A particle in a polyiamond of 32 triangles

·· ·· ·· ·· ▲A ·· ·· ·· ·· ·· ·· ·· ··
·· ▲B ▼C ▲D ▼E ·· ·· ·· ·· ·· ·· ·· ··
▲F ▼G ▲H ▼I ▲J ▼K ▲L ▼M ▲N ▼O ▲P ▼Q ▲R
▼S ▲T ▼U ▲V ▼W ▲X ▼Y ▲Z ▼a ·· ·· ·· ··
·· ·· ▲b ▼c ▲d ·· ▲e ▼f ·· ·· ·· ·· ··

These equilateral triangles of side 1 are joined along their common edges. Bound the lowest eigenvalue λ₁ of the continuum −∇² with hard walls. Is the uncorrected Crouzeix–Raviart level a lower bound?

Bounds are rounded outwards (lower ones down, upper ones up), and the tabulated levels μ are rounded down. Gaps and percentages come from the printed numbers.

The area is 8√3, so Faber–Krahn gives λ₁ ≥ 1.311. Along the three lattice directions, chord lengths ℓ are at most (7, 4, 4) in H; (5, 4, 4) in U; (7, 4, 3) in G and I. Each chord costs at least π²/ℓ², |∇ψ|² is 2/3 of the three squared derivatives' sum, and no triangle, listed or not, has a smaller Σ1/ℓ² than the first, so λ₁ ≥ (2π²/3)(1/49 + 1/16 + 1/16) ≥ 0.9567.

Crouzeix–Raviart functions are linear on each triangle and match only at edge midpoints. Their lowest level μ obeys μu = 16u − 4s, where s sums u over the other edges of an edge's two triangles. By Collatz–Wielandt, the largest s/u for any positive u on the 36 inner edges bounds μ from below:

edge | u | s | s/u ≤
AE | 11 | 35 | 3.182
BC | 22 | 38 + 38 = 76 | 3.455
BG | 38 | 22 + 37 + 73 = 132 | 3.474
CD | 38 | 22 + 35 + 73 = 130 | 3.422
DE | 35 | 11 + 38 + 73 = 122 | 3.486
DI | 73 | 38 + 35 + 92 + 88 = 253 | 3.466
FG | 37 | 38 + 17 + 73 = 128 | 3.460
FS | 17 | 37 + 21 = 58 | 3.412
GH | 73 | 38 + 37 + 92 + 86 = 253 | 3.466
HI | 92 | 73 + 73 + 86 + 88 = 320 | 3.479
HU | 86 | 73 + 92 + 54 + 81 = 300 | 3.489
IJ | 88 | 73 + 92 + 59 + 82 = 306 | 3.478
JK | 59 | 88 + 82 + 34 = 204 | 3.458
JW | 82 | 88 + 59 + 81 + 57 = 285 | 3.476
KL | 34 | 59 + 24 + 35 = 118 | 3.471
LM | 24 | 34 + 35 + 13 = 82 | 3.417
LY | 35 | 34 + 24 + 35 + 29 = 122 | 3.486
MN | 13 | 24 + 8 + 11 = 43 | 3.308
NO | 8 | 13 + 11 + 3 = 27 | 3.375
Na | 11 | 13 + 8 + 16 = 37 | 3.364
OP | 3 | 8 + 2 = 10 | 3.334
PQ | 2 | 3 + 1 = 4 | 2.000
QR | 1 | 2 | 2.000
ST | 21 | 17 + 54 = 71 | 3.381
TU | 54 | 86 + 21 + 81 = 188 | 3.482
UV | 81 | 86 + 54 + 81 + 61 = 282 | 3.482
VW | 81 | 82 + 81 + 61 + 57 = 281 | 3.470
Vc | 61 | 81 + 81 + 25 + 25 = 212 | 3.476
WX | 57 | 82 + 81 + 35 = 198 | 3.474
XY | 35 | 35 + 57 + 29 = 121 | 3.458
YZ | 29 | 35 + 35 + 16 + 15 = 101 | 3.483
Za | 16 | 11 + 29 + 15 = 55 | 3.438
Zf | 15 | 29 + 16 + 5 = 50 | 3.334
bc | 25 | 61 + 25 = 86 | 3.440
cd | 25 | 61 + 25 = 86 | 3.440
ef | 5 | 15 | 3.000

So μ ≥ 16 − 4×150/43 = 88/43, from HU. Liu's bound 1/λ₁ ≤ 1/μ + (0.1893h)² allows for what such functions miss on triangles of side h. With h = 1 it gives λ₁ ≥ 1.906. From above, take a continuous piecewise linear ψ with these values on the lattice with h = 1/2, where dots lie on the wall:

                     ·
                   ·   ·
         ·   ·   ·   1   ·
       ·   6   7   4   ·
     ·   8  13  11   ·   ·   ·   ·   ·   ·   ·   ·   ·
   ·   8  15  17  13   9   6   4   2   1   0   0   0   ·
 ·   5  12  16  17  14  10   7   4   2   ·   ·   ·   ·   ·
   ·   5   9  12  11   8   6   4   2   ·
     ·   ·   ·   5   ·   ·   ·   1   ·
           ·   1   1   ·   ·   0   ·
         ·   ·   ·   ·   ·   ·   ·

With Σψ² = 2939 and Σψψ′ = 7303 over neighbouring pairs, λ₁ ≤ 32(8817 − 7303)/(8817 + 7303) ≤ 3.006. On finer meshes, the same two methods give:

h | edges | μ | lower | upper | gap/upper | time
1/2 | 168 | 2.432 | 2.380 | 2.994 | 21% | 10 ms
1/4 | 720 | 2.567 | 2.552 | 2.783 | 8.3% | 30 ms
1/8 | 2976 | 2.6236 | 2.6197 | 2.7103 | 3.3% | 70 ms
1/16 | 12096 | 2.64709 | 2.6461 | 2.6831 | 1.4% | 0.9 s (also bounding λ₂ to λ₅)

Given λ₂ ≥ 4.24 from the last mesh, Lehmann–Goerisch with 2961 quartic functions narrows this to 2.66431 ≤ λ₁ ≤ 2.66455.

At h = 1, μ ≈ 2.117. With λ₁ ≈ 2.6644, and from h = 1 to 1/16, μ/λ₁ − 1 is −21%, −8.7%, −3.7%, −1.5% and −0.65%. So μ isn't seen to exceed λ₁ on these meshes, though only Liu's term guarantees a bound. That term accounts for 18% of the slack at h = 1/2 and 5.4% at 1/16.